Certified correlations of the spin-1 Heisenberg distorted diamond chain

Each cell n ∈ ℤ has spins aₙ, bₙ and cₙ of length 1 (ħ = 1), and

H = Σₙ [aₙ·bₙ + cₙ·aₙ₊₁ + 1.5 bₙ·cₙ − aₙ·cₙ − bₙ·aₙ₊₁].

Bound the mean of O = aₙ·bₙ, averaged over n, in every ground state, and then other correlations.

Bounds are rounded outwards (lower ones down, upper ones up). Widths come from the printed bounds.

The spectrum of O runs from −2 to 1. A matrix-product state of bond dimension χ = 48 has energy at most U = −6.6559 per cell. A ground state of H is a trial state for H + tΣₙO, so if that operator's energy is at least L(t), then t⟨O⟩ ≥ L(t) − U.

For t = 2, that operator is the sum of the translates of

K = 3 a₂·b₂ + c₁·a₂ + 0.25 b₁·c₁ + 1.25 b₂·c₂ − a₂·c₂ − b₁·a₂.

The lowest sectors of K begin at −8.623 for total spin 0, −9.8462 for 1 and −8.982 for 2. So ⟨O⟩ ≥ (−9.847 + 6.6559)/2 ≥ −1.596.

For t = −1, take

K = c₁·a₂ + 1.25 b₁·c₁ + 0.25 b₂·c₂ − a₂·c₂ − b₁·a₂.

The lowest sectors of K begin at −5.6374 for total spin 1, −5.403 for 2 and −5.006 for 3. So ⟨O⟩ ≤ (−5.638 + 6.6559)/(−1) ≤ −1.017.

Averaged over translations, any state's density matrix on the consecutive sites a₁, b₁, c₁, a₂, b₂, c₂, a₃ (written a₁…a₃) has equal marginals on its first and last four spins. Minimizing the energy over all such matrices, at round values of t picked with hindsight from the optimization below, gives:

t | L(t) | ⟨O⟩
−2 | −5.044 | ≤ −0.805
−1 | −5.551 | ≤ −1.104
−0.5 | −6.139 | ≤ −1.033
1 | −8.184 | ≥ −1.529
2 | −9.695 | ≥ −1.520
5 | −14.643 | ≥ −1.598

With t optimized for each side (in places only coarsely), and shown rounded, the interval closes as follows. Each row rests on separate certificates, which are not printed. Widths are fractions of the operator's spectral range.

best cluster tried of each length, by L(0) | L(0) | best t found (lower, upper) | ⟨O⟩ | width | time
a₁…a₂ | −7.264 | 5.5, −1.535 | −1.837 to −1.063 | 26% | 0.3 s
b₁…c₂ | −6.924 | 2.6, −1.1969 | −1.589 to −1.043 | 18% | 0.09 s
a₁…c₂ | −6.924 | 2.6, −1.55 | −1.589 to −1.064 | 18% | 0.2 s
a₁…a₃ | −6.782 | 1.52, −1.018 | −1.515 to −1.105 | 14% | 0.9 s

Without any U, a₁…a₃ allows −2 to 1; with U = −5.49999 (χ = 1), −1.810 to −0.346; with U = −6.41 (χ = 2), −1.625 to −0.916; with U = −6.554 (χ = 4), −1.570 to −1.017; with U = −6.641 (χ = 8), −1.524 to −1.091.

The same method bounds other means. The last two columns, from the density matrix that gives L(0) and from the trial state, are uncertified.

operator | spectral range | proved on a₁…a₃ | width | at L(0) | trial state
aₙ·bₙ | 3 | −1.515 to −1.105 | 14% | −1.331 | −1.289
bₙ·cₙ | 3 | −1.652 to −1.303 | 12% | −1.497 | −1.509
aₙ·cₙ | 3 | 0.781 to 1 | 7.3% | 0.937 | 0.907
(aₙ·bₙ)² | 3 | 2.022 to 2.732 | 24% | 2.376 | 2.305
(bₙ·cₙ)² | 3 | 2.285 to 3.029 | 25% | 2.666 | 2.686
cₙ·bₙ₊₁ | 3 | 0.607 to 0.985 | 13% | 0.858 | 0.783
aₙ·aₙ₊₁ | 3 | −1.249 to −0.782 | 16% | −1.052 | −0.944
bₙ·bₙ₊₁ | 3 | −1.182 to −0.515 | 22% | −0.876 | −0.764
aₙ·bₙ₊₁ | 3 | 0.462 to 0.977 | 17% | 0.844 | 0.672

These averages over n have consequences. The spins aₙ and bₙ are entangled for at least some n, as −1.105 < −1, the limit for separable states. The spins bₙ and cₙ are entangled for at least some n, as −1.303 < −1.